Degenerate orbitals and ferromagnetism on a graph of seven sites and 14 bonds

N electrons have the one-particle Hamiltonian T for each spin, and a repulsion U > 0 on every site. Find the lowest eigenvalue E₀ and all ground states for
  (a) T = (2c₁†c₂ + 2c₁†c₃ + c₁†c₄ + 2c₁†c₅ + 4c₂†c₃ + 2c₂†c₄ + 2c₂†c₅ + 2c₃†c₄ + c₃†c₅ + 2c₃†c₇ + c₄†c₅ + c₄†c₆ + c₅†c₆ + 2c₅†c₇ + h.c.) + 3c₂†c₂ − 3c₄†c₄ − c₅†c₅ − 4c₆†c₆ − c₇†c₇; N = 2
  (b) T = (c₁†c₂ + c₁†c₃ + c₁†c₄ + c₁†c₅ + c₂†c₃ + c₂†c₄ + c₂†c₅ + c₃†c₄ + c₃†c₅ + c₃†c₇ + c₄†c₅ + c₄†c₆ + c₅†c₆ + c₅†c₇ + h.c.) + 2c₅†c₅ − c₆†c₆ − c₇†c₇; N = 2
  (c) T = (c₁†c₂ + c₁†c₃ + c₁†c₄ + c₁†c₅ + c₂†c₃ + c₂†c₄ + c₂†c₅ + c₃†c₄ + 2c₃†c₅ + c₃†c₇ + c₄†c₅ + 2c₄†c₆ + 2c₅†c₆ + 2c₅†c₇ + h.c.) + 5c₅†c₅ + 2c₆†c₆ − c₇†c₇; N = 2
  (d) T = (c₁†c₂ − c₁†c₃ − c₁†c₄ + c₁†c₅ − c₂†c₃ − c₂†c₄ + c₂†c₅ + c₃†c₄ + c₃†c₅ − c₃†c₇ + c₄†c₅ + c₄†c₆ + c₅†c₆ − c₅†c₇ + h.c.) + 2c₅†c₅ − c₆†c₆ − c₇†c₇; N = 2

(a) With b = c₁ + 2c₂ + 2c₃ + c₄, 2c₁ + c₅, c₄ + c₅ + c₆, 2c₂ + c₅, c₃ + c₅ + 2c₇, Σ b†b has T's hoppings and the diagonal (5, 8, 5, 2, 4, 1, 4). So T = Σ b†b − 5Σ c†c, and as the squares and the repulsion are nonnegative, E₀ ≥ −5N = −10. Equality requires that no site is doubly occupied, and that all electrons are in orbitals that every b annihilates. These are spanned by
  φ₁ = (1, 1, 2, −7, −2, 9, 0)
  φ₂ = (4, 4, −10, 8, −8, 0, 9)
Filling each with spin up reaches the bound. Sites 6 and 7 belong to one orbital each, so in a ground state each orbital has just one electron. Where two orbitals overlap, avoiding double occupancy then makes their spins symmetric (Mielke and Tasaki). Some of the overlaps link φ₁ and φ₂ at site 1, so the ground states are one multiplet of spin 1, at E₀ = −10.

(b) With b = c₁ + c₂ + c₃ + c₄, c₁ + c₅, c₄ + c₅ + c₆, c₂ + c₅, c₃ + c₅ + c₇, Σ b†b has T's hoppings and the diagonal (2, 2, 2, 2, 4, 1, 1). So T = Σ b†b − 2Σ c†c, and E₀ ≥ −2N = −4. The null orbitals are
  φ₁ = (1, 1, 1, −3, −1, 4, 0)
  φ₂ = (1, 1, −3, 1, −1, 0, 4)
Sites 6 and 7 belong to one orbital each. Some of the overlaps link φ₁ and φ₂ at site 1, so the ground states are one multiplet of spin 1, at E₀ = −4.

(c) With b = c₁ + c₂ + c₃ + c₄, c₁ + c₅, c₄ + c₅ + 2c₆, c₂ + c₅, c₃ + 2c₅ + c₇, Σ b†b has T's hoppings and the diagonal (2, 2, 2, 2, 7, 4, 1). So T = Σ b†b − 2Σ c†c, and E₀ ≥ −2N = −4. The null orbitals are
  φ₁ = (2, 2, 4, −8, −2, 5, 0)
  φ₂ = (1, 1, −3, 1, −1, 0, 5)
Sites 6 and 7 belong to one orbital each. Some of the overlaps link φ₁ and φ₂ at site 1, so the ground states are one multiplet of spin 1, at E₀ = −4.

(d) With b = c₁ + c₂ − c₃ − c₄, c₁ + c₅, c₄ + c₅ + c₆, c₂ + c₅, c₃ + c₅ − c₇, Σ b†b has T's hoppings and the diagonal (2, 2, 2, 2, 4, 1, 1). So T = Σ b†b − 2Σ c†c, and E₀ ≥ −2N = −4. The null orbitals are
  φ₁ = (−1, −1, −1, −1, 1, 0, 0)
  φ₂ = (0, 0, 1, −1, 0, 1, 1)
Sites 5 and 7 belong to one orbital each. Some of the overlaps link φ₁ and φ₂ at site 3, so the ground states are one multiplet of spin 1, at E₀ = −4.